Bounds on the spin states of a dimer of corner-sharing t₂g ions with seven electrons

The cluster has six orbitals and seven electrons, with model parameters in eV:
- ion A: orbitals xz, yz and xy at ε = 0, with xz raised by 1; U = 4, J = 0.8
- ion B: orbitals xz, yz and xy at ε = −2, with xz raised by 1; U = 4, J = 0.8
Each atom has Σ εᵢnᵢ + U Σ nᵢ↑nᵢ↓, plus Kanamori's (U − 5J/2)nᵢnⱼ − 2J Sᵢ·Sⱼ + J(c†ᵢ↑c†ᵢ↓cⱼ↓cⱼ↑ + h.c.) for each pair of its orbitals. The hopping −t Σσ (c†ᵢσ cⱼσ + h.c.) has t = 0.7 for A(xz)–B(xz) and A(yz)–B(yz).

E(S) is this finite model's lowest energy with total spin S, measured from 12.4 eV, the rounded minimum without hopping. Which spin is lowest, and how much of the Hilbert space does a proof need?

Bounds are rounded outwards (lower ones down, upper ones up, after a tiny safety margin that can shift even round values). Unless stated otherwise, differences and percentages come from the printed numbers.

Write n(s) for an atom with n electrons and spin s. The atomic multiplets used below are
- A: 2(1) at 1.6 and 2.6; 3(3/2) at 5.8; 3(1/2) at 7.719, 8.2 and 10.281; 4(1) at 14.6 and 15.6
- B: 3(3/2) at −0.2; 3(1/2) at 1.719, 2.2 and 3.8; 4(1) at 6.6 and 7.6; 4(0) at 7.6, 8.2 and 9.2; 5(1/2) at 15 and 16

Sort the states of spin S into classes by the multiplet on each atom. If a state's parts have lengths xₖ, then ⟨H⟩ ≥ Σ fₖxₖ² − 2Σ τₖₗxₖxₗ, where fₖ is class k's atomic energy and τₖₗ, for l < k, is the norm of the hopping between two classes. So this comparison matrix's lowest eigenvalue bounds E(S) from below. H also conserves the parity of the electron count in each of {A(xz), B(xz)}, {A(yz), B(yz)}, A(xy) and B(xy), so each parity sector can have its own matrix, and E(S) is at least the least of their bounds. Numerically a lowest state lies in (even, even, odd, even) for S = 1/2 and (even, odd, odd, odd) for S = 3/2 and 5/2. There the matrix has 25 classes for S = 1/2, 12 classes for S = 3/2 and two classes for S = 5/2, of which the table lists the main ones.

class | A B | f | τ to earlier rows, S = 1/2 | τ to earlier rows, S = 3/2 | τ to earlier rows, S = 5/2 | x² at the bound, S = 1/2 | true weight
1 | 3(3/2) 4(1) | 0 | – | – | – | 0.876 | 0.897
2 | 3(3/2) 4(0) | 1.6 | no such state | – | no such state | – | –
3 | 4(1) 3(3/2) | 2 | no such state | 0.467 to 1 | 0.700 to 1 | – | –
4 | 3(1/2) 4(1) | 2.4 | – | 0.522 to 3 | no such state | 0.008 | 0.002
5 | 3(1/2) 4(0) | 2.919 | – | no such state | no such state | 0.002 | 0.002
6 | 3(1/2) 4(1) | 2.919 | no such state | 0.603 to 3 | no such state | – | –
7 | 3(1/2) 4(0) | 4 | – | no such state | no such state | 0.006 | 0.004
8 | 4(1) 3(1/2) | 4.4 | 0.572 to 1, 0.202 to 4, 0.350 to 7 | 0.522 to 1, 0.700 to 2, 0.467 to 4, 0.539 to 6 | no such state | 0.017 | 0.015
9 | 3(1/2) 4(0) | 4.519 | 0.809 to 8 | no such state | no such state | 0.002 | 0.001
10 | 4(1) 3(1/2) | 4.919 | 0.763 to 1, 0.270 to 4, 0.275 to 5, 0.467 to 7, 0.0664 to 9 | 0.603 to 1, 0.467 to 2, 0.539 to 4, 0.0767 to 6 | no such state | 0.024 | 0.022
11 | 2(1) 5(1/2) | 1.6 + 16 − 12.4 = 5.2 | 0.808 to 1, 0.286 to 4, 0.191 to 5, 0.495 to 7, 0.572 to 9 | 0.639 to 1, 0.495 to 2, 0.572 to 4, 0.661 to 6 | no such state | 0.024 | 0.022
12 | 2(1) 5(1/2) | 2.6 + 15 − 12.4 = 5.2 | 0.808 to 1, 0.286 to 4, 0.268 to 5, 0.495 to 7 | no such state | no such state | 0.024 | 0.022
13 | 3(1/2) 4(0) | 5.481 | 0.783 to 10, 0.0669 to 11, 0.763 to 12 | no such state | no such state | 0.002 | 0.001
14 | 4(1) 3(1/2) | 6 | 0.572 to 1, 0.202 to 4, 0.270 to 5, 0.350 to 7, 0.0946 to 13 | no such state | no such state | 0.009 | 0.009
the rest | … | … | … | … | … | 0.006 | 0.003

With their entries unrounded, the whole matrices' lowest eigenvalues are at least −0.5444, −0.4063 and −0.2207. Next, keep all states below a cut in f. Alone they give an upper bound. Keeping their coupling to the rest, whose own block is replaced by floors from its comparison matrix, gives a lower bound. For S = 1/2 the cuts keep 2, 19, 91, 172 and 205 of 210 states. The last row is a verified diagonalization, and the others took 0.9 s in all.

method | E(1/2) | E(3/2) | E(5/2)
classes by charge alone | ≥ −1.452 | ≥ −0.974 | ≥ −0.221
classes by multiplet | ≥ −0.669 | ≥ −0.568 | ≥ −0.221
classes by multiplet and parity | ≥ −0.545 | ≥ −0.407 | ≥ −0.221
cut at 1 eV | [−0.545, 0.001] | [−0.407, 0.001] | [−0.221, 0.001]
cut at 3 eV | [−0.545, −0.032] | [−0.352, −0.115] | [−0.221, −0.220]
cut at 6 eV | [−0.518, −0.438] | [−0.349, −0.334] | [−0.221, −0.220]
cut at 10 eV | [−0.516, −0.505] | [−0.349, −0.341] | [−0.221, −0.220]
cut at 16 eV | [−0.516, −0.514] | [−0.349, −0.348] | [−0.221, −0.220]
all states | [−0.5153, −0.5152] | [−0.3483, −0.3482] | [−0.2207, −0.2206]

For S = 1/2 the multiplet bound in the sector shown misses the last row's upper end by 0.0292 eV, or 5.7% of |E(1/2)|, which measures the gain from hopping. Making the true state's couplings between classes all negative accounts for 30% of the unrounded slack; that part is interference around loops of classes. The ground state is a doublet, and the quartet is 166.9 to 167.1 meV higher. Given its upper bound, the rows down to classes by multiplet and parity already exclude the other spins shown. Successive intervals from S = 1/2 are in the ratio 1 : 0.76, where a Heisenberg coupling gives 1 : 5/3 and pure double exchange gives equal ones.

With every hopping scaled, the bound by multiplet and parity and a numerical eigenvector give these brackets.

factor | E(1/2) | E(3/2) | E(5/2) | width/|E(1/2)|
0.25 | [−0.03188, −0.03177] | [−0.02089, −0.02065] | [−0.01520, −0.01519] | 0.35%
0.5 | [−0.1293, −0.1275] | [−0.0873, −0.0835] | [−0.05949, −0.05948] | 1.4%
1.5 | [−1.307, −1.162] | [−1.048, −0.819] | [−0.45001, −0.44999] | 12%
2 | [−2.405, −2.034] | [−1.944, −1.484] | [−0.72047, −0.72046] | 18%